Free energy of the spin-½ Ising antiferromagnet in a tilted field on the stacked square–octagon lattice at T = 3

The infinite stacked square–octagon lattice has sites A, B, C and D in each cell (x,y,z). The bonds are A–A(0,0,1), A–B, A–C, A–D(0,−1,0), B–B(0,0,1), B–C(−1,0,0), B–D, C–C(0,0,1), C–D, D–D(0,0,1) and their translates, where a bare letter means cell 0. Each site has Pauli matrices X, Y, Z, and H is the sum of ZᵢZⱼ over bonds and −Xᵢ − 2 Zᵢ over sites. Bound f = −T ln tr e^(−H/T) per site.

Bounds are rounded outwards (lower ones down, upper ones up). Gaps and their scale Δ come from the printed numbers, and Δ is rounded up.

Cover the lattice with copies of a tile of N sites. The product of their Gibbs states gives Nf ≤ −T ln tr e^(−H_tile/T) + ⟨cut bonds⟩ (Gibbs–Bogoliubov).

The tile 1 = A, 2 = B, 3 = C, 4 = D has these levels.
−6.858, −5.523, −2√5 (×2), −4.177, −2.727, −2.292, 0 (×3), 0.133, 4.250, 2√5 (×2), 4.697, 12.497
With them unrounded, the trace is e^(2.29) + e^(1.84) + 2e^(1.49) + e^(1.39) + e^(0.91) + … ≈ 38.55, and the cut bonds add 0.687, so f ≤ −2.5672.

These are the bounds from the most compact tiles found, with times that leave out that search.
N | bonds kept | f ≤ | time
4 | 4 of 10 | −2.5672 | 0.01 s
8 | 12 of 20 | −2.6900 | 0.07 s

Now order the sites by z, then y, then x, then letter. Give each a shield, a few earlier sites, and let h be its bonds to earlier sites plus its field. By strong subadditivity, f is at least the mean over sites of ⟨h⟩ − T[S(site and shield) − S(shield)]. Each term alone is at least −T ln λmax(R), where R is e^(−h/T) traced over the site.
A has the earlier neighbours D(0,−1,0), A(0,0,−1), and R has eigenvalues 2.112, 2.582 (×2), 4.206. Its shield then grows by C(−1,0,0), C(0,0,−1).
B has the earlier neighbours A, C(−1,0,0), B(0,0,−1), and R has eigenvalues 2.226 (×4), 3.218 (×3), 5.655. Its shield then grows by D(0,0,−1).
C has the earlier neighbours A, C(0,0,−1), and R has eigenvalues 2.112, 2.582 (×2), 4.206. Its shield then grows by B, B(1,0,−1).
D has the earlier neighbours C, B, D(0,0,−1), and R has eigenvalues 2.226 (×4), 3.218 (×3), 5.655. Its shield then grows by A(0,1,−1).
So −(3/4) ln(4.206 × 5.655 × 4.206 × 5.655) gives f ≥ −4.76. The Markov entropy decomposition instead minimizes that mean over density matrices that agree wherever their images under H's symmetries overlap, with shields grown to k sites. Its gap to the best tiling's f ≤ −2.6900 is given relative to Δ = 0.938, the most that the best lower bound lets f lie below −T ln 2.
k | unknown averages | f ≥ | gap/Δ | time
2 | 176 | −3.2481 | 59% | 0.5 s
3 | 341 | −3.1125 | 45% | 0.8 s
4 | 1366 | −3.0169 | 35% | 13 s

These are some uncertified averages in the density matrices that attain those bounds, with a dash where none of them holds the sites.
average | k = 2 | k = 3 | k = 4
⟨ZZ⟩ on A, A(0,0,1) | −0.567 | −0.546 | −0.491
⟨ZZ⟩ on A, B | −0.567 | −0.498 | −0.505
⟨ZZ⟩ on A, D(0,−1,0) | −0.567 | −0.525 | −0.530
⟨X⟩ on A | 0.199 | 0.233 | 0.231
⟨Z⟩ on A | 0.138 | 0.133 | 0.141
⟨ZZ⟩ on A, C(−1,0,0) | 0.959 | 0.562 | 0.596
⟨ZZ⟩ on D(0,−1,0), A(0,0,−1) | 0.959 | 0.801 | 0.560
⟨ZZ⟩ on D(0,−1,0), C(−1,0,0) | – | −0.723 | −0.697
⟨ZZ⟩ on A(0,0,−1), C(−1,0,0) | – | −0.725 | −0.689

With translations as the only lattice symmetry, k = 2 gives −3.2649. For comparison, the high-temperature series −T ln 2 − (15/4)T⁻¹ + 10T⁻² − (309/8)T⁻³ is no bound. It is set beside the bounds on f here.
T | k = 2 ≥ | tiles ≤ | series
12 | −8.726 | −8.535 | −8.583
6 | −4.880 | −4.531 | −4.685
3 | −3.249 | −2.690 | −3.649
3/2 | −2.722 | −1.994 | −10.540
3/4 | −2.626 | −1.821 | −79.298